Power iteration with two-sided bounds for atoms coupled to cavities on two triangles that share a side

The bonds ⟨ij⟩ are 1–2, 1–3, 2–3, 2–4, 3–4. N bosonic excitations hop by −Σ t(bᵢ†bⱼ + bⱼ†bᵢ). On sites 1 and 4 a two-level atom holds at most one, at energy δ, and elsewhere a cavity holds any number, at energy 0. Enclose the lowest eigenvalue E₀ for
  (a) N = 3; t = 1; δ = −2
  (b) N = 3; t = 1; δ = 4
  (c) N = 3; t = 2; δ = −3
  (d) N = 3; t = 1; δ = −1

Bounds are rounded outwards (lower ones down, upper ones up). Percentages come from the rounded numbers as printed.

(a) Use the symmetric wavefunction ψ of the N positions, labelled by the sites' occupations. A hop from a site with n bosons then carries a factor n. No off-diagonal element is positive, so by Perron–Frobenius some ground state is nonnegative and has every symmetry. Up to the site permutations (1 4) and (2 3), the amplitudes (with their weights) are ψ₁ on 1200 (12), ψ₂ on 1110 (12), ψ₃ on 1101 (12), ψ₄ on 0300 (2), ψ₅ on 0210 (6). The weight w counts the configurations that share an amplitude, times N!/Π nᵢ!. H is symmetric for the squared norm Σ wψ², and ⟨H⟩ = Σ wψ(Hψ)/Σ wψ². On the amplitudes, H acts as
  (Hψ)₁ = −2ψ₁ − 2ψ₂ − 2ψ₃ − ψ₄ − ψ₅
  (Hψ)₂ = −2ψ₁ − 2ψ₂ − 2ψ₃ − 2ψ₅
  (Hψ)₃ = −2ψ₁ − 2ψ₂ − 5ψ₃
  (Hψ)₄ = −6ψ₁ − 3ψ₅
  (Hψ)₅ = −2ψ₁ − 4ψ₂ − ψ₄ − 2ψ₅

For any positive ψ, E₀ lies between the least and the greatest ratio Hψ/ψ (Collatz–Wielandt), taken entry by entry. A well-chosen constant minus H amplifies the ground state. Apply −1 − H repeatedly, removing common factors. Each row gives valid bounds, rounded outwards, with the first entry that sets each, and the best are kept:
ψ | Hψ | least ratio | greatest ratio
(1, 1, 1, 1, 1) | (−8, −8, −9, −9, −9) | −9.0000 (ψ₃) | −8.0000 (ψ₁)
(7, 7, 8, 8, 8) | (−60, −60, −68, −66, −66) | −8.5715 (ψ₁) | −8.2500 (ψ₄)
(53, 53, 60, 58, 58) | (−448, −448, −512, −492, −492) | −8.5334 (ψ₃) | −8.4528 (ψ₁)
(395, 395, 452, 434, 434) | (−3352, −3352, −3840, −3672, −3672) | −8.4956 (ψ₃) | −8.4608 (ψ₄)
The last ψ has ⟨H⟩ = −65354304/7703096 ≤ −8.4841.

Hence −8.4956 ≤ E₀ ≤ −8.4841, a gap of 0.26% of the trial energy's depth below the best unsymmetrized configuration (at −4). Numerically (uncertified) E₀ ≈ −8.4842, so the lower bound has over 99% of the slack.

(b) Now
  (Hψ)₁ = 4ψ₁ − 2ψ₂ − 2ψ₃ − ψ₄ − ψ₅
  (Hψ)₂ = −2ψ₁ + 4ψ₂ − 2ψ₃ − 2ψ₅
  (Hψ)₃ = −2ψ₁ − 2ψ₂ + 7ψ₃
  (Hψ)₄ = −6ψ₁ − 3ψ₅
  (Hψ)₅ = −2ψ₁ − 4ψ₂ − ψ₄ − 2ψ₅

Apply 6 − H repeatedly:
ψ | Hψ | least ratio | greatest ratio
(1, 1, 1, 1, 1) | (−2, −2, 3, −9, −9) | −9.0000 (ψ₄) | 3.0000 (ψ₃)
(8, 8, 3, 15, 15) | (−20, −20, −11, −93, −93) | −6.2000 (ψ₄) | −2.5000 (ψ₁)
(68, 68, 29, 183, 183) | (−288, −288, −69, −957, −957) | −5.2296 (ψ₄) | −2.3793 (ψ₃)
(232, 232, 81, 685, 685) | (−1068, −1068, −361, −3447, −3447) | −5.0322 (ψ₄) | −4.4567 (ψ₃)
The last ψ has ⟨H⟩ = −25187076/5124308 ≤ −4.9152.

Hence −5.0322 ≤ E₀ ≤ −4.9152, a gap of 2.4% of the trial energy's depth below the best unsymmetrized configuration (at 0). Numerically E₀ ≈ −4.9203, so the lower bound has 96% of the slack.

(c) Now
  (Hψ)₁ = −3ψ₁ − 4ψ₂ − 4ψ₃ − 2ψ₄ − 2ψ₅
  (Hψ)₂ = −4ψ₁ − 3ψ₂ − 4ψ₃ − 4ψ₅
  (Hψ)₃ = −4ψ₁ − 4ψ₂ − 8ψ₃
  (Hψ)₄ = −12ψ₁ − 6ψ₅
  (Hψ)₅ = −4ψ₁ − 8ψ₂ − 2ψ₄ − 4ψ₅

Apply −2 − H repeatedly:
ψ | Hψ | least ratio | greatest ratio
(1, 1, 1, 1, 1) | (−15, −15, −16, −18, −18) | −18.0000 (ψ₄) | −15.0000 (ψ₁)
(13, 13, 14, 16, 16) | (−211, −211, −216, −252, −252) | −16.2308 (ψ₁) | −15.4285 (ψ₃)
(185, 185, 188, 220, 220) | (−2927, −2927, −2984, −3540, −3540) | −16.0910 (ψ₄) | −15.8216 (ψ₁)
The last ψ has ⟨H⟩ = −25958184/1632728 ≤ −15.8986.

Hence −16.0910 ≤ E₀ ≤ −15.8986, a gap of 1.9% of the trial energy's depth below the best unsymmetrized configuration (at −6). Numerically E₀ ≈ −15.8996, so the lower bound has over 99% of the slack.

(d) Now
  (Hψ)₁ = −ψ₁ − 2ψ₂ − 2ψ₃ − ψ₄ − ψ₅
  (Hψ)₂ = −2ψ₁ − ψ₂ − 2ψ₃ − 2ψ₅
  (Hψ)₃ = −2ψ₁ − 2ψ₂ − 3ψ₃
  (Hψ)₄ = −6ψ₁ − 3ψ₅
  (Hψ)₅ = −2ψ₁ − 4ψ₂ − ψ₄ − 2ψ₅

Apply −1 − H repeatedly:
ψ | Hψ | least ratio | greatest ratio
(1, 1, 1, 1, 1) | (−7, −7, −7, −9, −9) | −9.0000 (ψ₄) | −7.0000 (ψ₁)
(3, 3, 3, 4, 4) | (−23, −23, −21, −30, −30) | −7.6667 (ψ₁) | −7.0000 (ψ₃)
(10, 10, 9, 13, 13) | (−74, −74, −67, −99, −99) | −7.6154 (ψ₄) | −7.4000 (ψ₁)
(32, 32, 29, 43, 43) | (−240, −240, −215, −321, −321) | −7.5000 (ψ₁) | −7.4137 (ψ₃)
(104, 104, 93, 139, 139) | (−776, −776, −695, −1041, −1041) | −7.4893 (ψ₄) | −7.4615 (ψ₁)
The last ψ has ⟨H⟩ = (−968448 − 968448 − 775620 − 289398 − 868194)/(129792 + 129792 + 103788 + 38642 + 115926) ≤ −7.4721.

Hence −7.4893 ≤ E₀ ≤ −7.4721, a gap of 0.31% of the trial energy's depth below the best unsymmetrized configuration (at −2). Numerically E₀ ≈ −7.47214, so the lower bound has over 99% of the slack.